Ground-state bootstrap of a chain of quartic oscillators

On the whole of ℝ³, with ħ = 1, H = ½(p_x² + p_y² + p_z²) + V and
  V = 0.25(x⁴ + y⁴ + z⁴) + 3x²y² + (y − z)².
Bound the ground energy E₀ on both sides.

Bounds, including derived ones, are rounded outwards (lower ones down, upper ones up). Widths, growth factors and percentages come from the printed numbers, and keep two significant digits.

Expanded, V = 0.25x⁴ + 3x²y² + 0.25y⁴ + 0.25z⁴ + y² − 2yz + z². The ground state is invariant under x → −x and (y, z) → (−y, −z). The partial derivatives of V are
  V_x = x³ + 6xy²
  V_y = 6x²y + y³ + 2y − 2z
  V_z = z³ − 2y + 2z
Stationarity, ⟨[H, O]⟩ = 0, gives
  O = xp_x: ⟨p_x²⟩ = ⟨x⁴⟩ + 6⟨x²y²⟩
  O = yp_y: ⟨p_y²⟩ = 6⟨x²y²⟩ + ⟨y⁴⟩ + 2⟨y²⟩ − 2⟨yz⟩
  O = zp_z: ⟨p_z²⟩ = ⟨z⁴⟩ − 2⟨yz⟩ + 2⟨z²⟩
  O = yp_z − zp_y: −6⟨x²yz⟩ − ⟨y³z⟩ + ⟨yz³⟩ − 2⟨y²⟩ + 2⟨z²⟩ = 0
So E₀ = ⟨ε⟩, with ε = 0.75x⁴ + 9x²y² + 0.75y⁴ + 0.75z⁴ + 2y² − 4yz + 2z².

Every state has ⟨O†O⟩ ≥ 0, and the ground state also has ⟨O†[H, O]⟩ ≥ 0, as O cannot lower its energy. For O = ∂_x + W, with a polynomial W, these are ⟨P⟩ ≥ 0 and ⟨N⟩ ≥ 0, where
  P = xV_x + W² − W_x, N = ½V_xx − 2WV_x + 0.5|∇W|², and likewise in the other variables.

From below:
  O = ∂_x + x: P₁ = x⁴ + 6x²y² + x² − 1
  O = ∂_y + 1.6y − 0.7z: P₂ = 6x²y² + y⁴ + 4.56y² − 4.24yz + 0.49z² − 1.6
  O = ∂_z − 0.7y + 1.4z: P₃ = z⁴ + 0.49y² − 3.96yz + 3.96z² − 1.4
  ε − 0.5P₁ − 0.5P₂ − 0.5P₃ = 0.25x⁴ + 3x²y² + 0.25y⁴ + 0.25z⁴ − 0.5x² − 0.525y² + 0.1yz − 0.225z² + 2
This equals 1.58 + 2.56x²y² + vᵀGv, where the positive pivots of G's Gaussian elimination show that it is a sum of squares:
  v = (z², yz, y², x², 1), G = [0.25, 0, −0.0316, 0, −0.1125; 0, 0.0632, 0, 0, 0.05; −0.0316, 0, 0.25, 0.22, −0.2625; 0, 0, 0.22, 0.25, −0.25; −0.1125, 0.05, −0.2625, −0.25, 0.42], pivots ≈ 0.25, 0.063, 0.25, 0.053, 0.018
Hence E₀ ≥ 1.58.

From above:
  O = ∂_x + 2.6x: N₄ = −5.2x⁴ − 31.2x²y² + 1.5x² + 3y² + 3.38
  O = ∂_y + 3y: N₅ = −36x²y² − 6y⁴ + 3x² − 10.5y² + 12yz + 5.5
  O = ∂_z + 2z: N₆ = −4z⁴ + 8yz − 6.5z² + 3
  −ε − 0.19N₄ − 0.17N₅ − 0.25N₆ = 0.238x⁴ + 3.048x²y² + 0.27y⁴ + 0.25z⁴ − 0.795x² − 0.785y² − 0.04yz − 0.375z² − 2.3272
This equals −3.17 + 2.56x²y² + vᵀGv:
  v = (z², yz, y², x², 1), G = [0.25, 0, −0.0282, 0, −0.1875; 0, 0.0564, 0, 0, −0.02; −0.0282, 0, 0.27, 0.244, −0.3925; 0, 0, 0.244, 0.238, −0.3975; −0.1875, −0.02, −0.3925, −0.3975, 0.8428], pivots ≈ 0.25, 0.056, 0.27, 0.015, 0.029
Hence E₀ ≤ 3.17.

Give weight 1 to x, y and z and weight 2 to each momentum. Both conditions, for all O up to a total weight, and stationarity, for products of two such O, form a semidefinite program in the moments. Its least and greatest ⟨H⟩ bound E₀, and its duals are checked exactly. The width between the bounds is relative to the zero-point energy, E₀ − min V ≈ 2.18.

constraints | free moments | lower | upper | width | seconds
⟨V⟩ with position moments only | 13 | 0 | none | — | 0.04
weight 2, without ⟨O†[H, O]⟩ ≥ 0 | 12 | 1.71 | none | — | 0.04
weight 2 (13 operators) | 12 | 1.71 | 3.06 | 0.62 | 0.05
weight 3 (32 operators) | 32 | 2.1730 | 2.229 | 0.026 | 0.2
weight 4 (71 operators) | 65 | 2.177585 | 2.17837 | 3.6×10⁻⁴ | 0.9
weight 5 (140 operators) | 129 | 2.17763248 | 2.1776348 | 1.1×10⁻⁶ | 8
weight 6 (259 operators) | 225 | 2.17763273 | 2.17763275 | 9.2×10⁻⁹ | 86

Trial states give E₀ ≤ 2.282 (Hartree product) and E₀ ≤ 2.17763274 (24 oscillator states a variable). The bootstrap's upper bound passes the first at weight 3.

With constraints left out at weight 4, each bound's distance from the opposite end of the best interval, [2.17763273, 2.17763274], grows by the factor in brackets:

restriction | lower | upper
momenta appear in no product | 2.166 (×240) | 2.88 (×950)
no product of two momenta | 2.17738 (×5.3) | 2.1788 (×1.6)
no O above weight 2 mixes variables | 2.153 (×520) | 2.32 (×190)
⟨O†[H, O]⟩ ≥ 0 only to weight 3, stationarity kept | 2.1730 (×97) | 2.229 (×70)
no O of weight 4 acts on y | 2.1764 (×26) | 2.208 (×41)

The same constraints bound other means. The further columns are uncertified.

mean of | certified at weight 4 | a loose optimum at weight 2, without ⟨O†[H, O]⟩ ≥ 0 | Hartree product state
x² | [0.3324, 0.3335] | 0.52 | 0.33
y² | [0.27260, 0.27336] | 0.40 | 0.23
z² | [0.33852, 0.33887] | 0.44 | 0.30
x²y² | [0.07467, 0.07500] | 0 within 10⁻⁴ | 0.076
yz | [0.09219, 0.09269] | 0.19 | 0 within 10⁻⁴
x²z² | [0.10998, 0.11038] | 0.23 | 0.097
x⁴ | [0.3211, 0.3229] | 0.48 | 0.31
p_x² | [0.77067, 0.77149] | 0.48 | 0.76

The covariance of x² and y² is in [−0.01650, −0.01561], so they are anticorrelated. O = 0.75y + z − 0.11x²y − 0.02x²z − 0.01y³ has zero mean, ⟨O[H, O]⟩ ≤ 0.7456 and ⟨O²⟩ ≥ 0.6035, so E₁ − E₀ ≤ 1.236 (diagonalization gives 1.230). A Gaussian with variances 0.33, 0.23 and 0.29 gives E₀ ≤ 2.286, above the best upper bound by 5.0% of the zero-point energy.